Order of two Bloch levels at Γ in a rectangular lattice with plane group p2mm

A particle in the infinite continuum has H = −∇² + V, with

V = −0.3 C₁ − 0.2 C₂
C₁ = cos x cos y
C₂ = cos x cos 2y

The coordinates are the phases bᵢ·r of the cell's reciprocal basis, so ∇² = ∂x² + 0.5∂y², with energies in units of ħ²b₁²/2m. Reciprocal vectors G = (h, j) have integer entries, and |G|² = h² + 0.5j².

At Bloch vector k = (0, 0), sector A is even under (x, y) → (−x, −y) and (−x, y). Sector B is even under (−x, y), and odd under (−x, −y). Bound their lowest levels, E_A and E_B, and Δ = E_B − E_A.

Bounds and percentage ranges are rounded outwards (lower limits down, upper ones up). Percentages, and bounds on Δ for this V, come from the printed numbers.

Term by term, V ≥ v = −(0.3×1 + 0.2×1) = −0.5.

Sector A has symmetrized waves of kinetic energy 0, 0.5, 1, …, of which ten are needed.

function | kinetic energy t | mean square
f₁ = 1 | 0 | 1
f₂ = cos y | 0.5 | 1/2
f₃ = cos x cos y | 1.5 | 1/4
f₄ = cos 2y | 2 | 1/2
f₅ = cos x cos 2y | 3 | 1/4
f₆ = cos 2x | 4 | 1/2
f₇ = cos 2x cos y | 4.5 | 1/4
f₈ = cos 3y | 4.5 | 1/2
f₉ = cos 2x cos 2y | 6 | 1/4
f₁₀ = cos 2x cos 3y | 8.5 | 1/4

C₁f₁ = f₃
C₂f₁ = f₅
Vf₁ = −0.3 f₃ − 0.2 f₅
C₁f₃ = (1/4) f₁ + (1/4) f₄ + (1/4) f₆ + (1/4) f₉
C₂f₃ = (1/4) f₂ + (1/4) f₇ + (1/4) f₈ + (1/4) f₁₀
Vf₃ = −0.075 f₁ − 0.05 f₂ − 0.075 f₄ − 0.075 f₆ − 0.05 f₇ − 0.05 f₈ − 0.075 f₉ − 0.05 f₁₀

So f₁ has energy θ = 0, and squared couplings (after normalization) w₃ = 0.3²/4 = 0.0225 and w₅ = 0.2²/4 = 0.01. Orthogonal to f₁ and f₃, H ≥ t + v ≥ 0.5 − 0.5 = 0. So E = −0.0216 is a lower bound if the Schur complement of H − E on f₁ and f₃ is nonnegative. Each other function lowers that by at most the product of its couplings over t + v − E, which leaves [[a, b], [b, c]], with
a = 0.0216 − 0.01/2.5216 ≥ 0.01763
c = 0.3804 − 0.00125/0.0216 − 0.0028125/1.5216 − 0.0028125/3.5216 − 0.001875/4.0216 − (9/6400)/5.5216 − 0.000625/8.0216 ≥ 0.31908
b = −0.075
As a > 0 and ac ≥ b², E_A ≥ −0.0216. From above, f₁ + u f₃ has energy (−0.15 u + 0.375 u²)/(1 + 0.25 u²), and u = 0.2 gives E_A ≤ −0.0148.

Sector B starts at t = 0.5, 1.5, 2, …, of which nine are needed.

function | t | mean square
g₁ = sin y | 0.5 | 1/2
g₂ = cos x sin y | 1.5 | 1/4
g₃ = sin 2y | 2 | 1/2
g₄ = cos x sin 2y | 3 | 1/4
g₅ = cos 2x sin y | 4.5 | 1/4
g₆ = sin 3y | 4.5 | 1/2
g₇ = cos x sin 3y | 5.5 | 1/4
g₈ = cos 2x sin 2y | 6 | 1/4
g₉ = cos 2x sin 3y | 8.5 | 1/4

C₁g₁ = (1/2) g₄
C₂g₁ = −(1/2) g₂ + (1/2) g₇
Vg₁ = 0.1 g₂ − 0.15 g₄ − 0.1 g₇
C₁g₂ = (1/4) g₃ + (1/4) g₈
C₂g₂ = −(1/4) g₁ − (1/4) g₅ + (1/4) g₆ + (1/4) g₉
Vg₂ = 0.05 g₁ − 0.075 g₃ + 0.05 g₅ − 0.05 g₆ − 0.075 g₈ − 0.05 g₉

Here θ = 0.5, and w₂ = 0.1²/2 = 0.005, w₄ = 0.15²/2 = 0.01125 and w₇ = 0.1²/2 = 0.005. Keeping g₁ and g₂, with E = 0.4882 below 2 − 0.5:
a = 0.0118 − 0.01125/2.0118 − 0.005/4.5118 ≥ 0.00509
c = 0.5059 − 0.005625/1.0118 − 0.00375/3.5118 − 0.0028125/5.0118 − 0.00125/7.5118 ≥ 0.49854
b = 0.05
As a > 0 and ac ≥ b², E_B ≥ 0.4882. From above, g₁ + u g₂ has energy (0.5 + 0.1 u + 0.75 u²)/(1 + 0.5 u²), and u = −0.1 gives E_B ≤ 0.4951.

So far 0.503 ≤ Δ ≤ 0.5167, which already puts A lower. Now let P project on a sector's n functions of least kinetic energy, listed above or not. Ritz's upper bound ignores the rest. Schur's lower bound keeps the couplings to them, but lowers V to −0.5 among them. Aronszajn's lowers W = V + 0.5 ≥ 0 to WP(PWP)⁻¹PW, and also bounds the second level, which Temple's inequality needs.

sector | n | Ritz (upper) | Schur | Aronszajn | Temple | (upper − best lower)/splitting | time
A | 1 | 0.000 | −0.026 | −0.025 | no bound | 4.9% | 3 ms
A | 3 | 0.000 | −0.027 | −0.025 | −0.073 | 4.9% | 3 ms
A | 7 | −0.018457 | −0.018522 | −0.018520 | −0.019114 | 0.012% | 3 ms
A | 16 | −0.01851518 | −0.01851547 | −0.01851547 | −0.01852223 | 5.7×10⁻⁵% | 4 ms
B | 1 | 0.500 | 0.483 | 0.484 | 0.459 | 3.1% | 3 ms
B | 3 | 0.4950 | 0.4883 | 0.4884 | 0.4785 | 1.3% | 3 ms
B | 7 | 0.4895355 | 0.4895280 | 0.4895280 | 0.4894855 | 0.0015% | 3 ms

Hence 0.50804318 ≤ Δ ≤ 0.50805097, and A is lower. Among all the levels at this k (uncertified), E_A is band 1 and E_B is band 3.

First-order perturbation theory gives Δ = 0.5. Second order gives 0 − 0.0225/1.5 − 0.01/3 ≈ −0.018333 for A, which is provably too high, by about 0.036% of |Δ|. For B it gives 0.5 − 0.005/1 − 0.01125/2.5 − 0.005/5 ≈ 0.489500, which is provably too low, by 0.0055% to 0.0070% of |Δ|.

With λV in place of V, the two unrounded second-order sums predict Δ ≈ 0.5 + 0.007833 λ².

λ | predicted | certified Δ
−1 | 0.508 | [0.508, 0.509]
0.25 | 0.500 | [0.500, 0.501]
0.5 | 0.502 | [0.501, 0.502]
1 | 0.508 | [0.508, 0.509]
2 | 0.531 | [0.535, 0.536]
4 | 0.625 | [0.690, 0.691]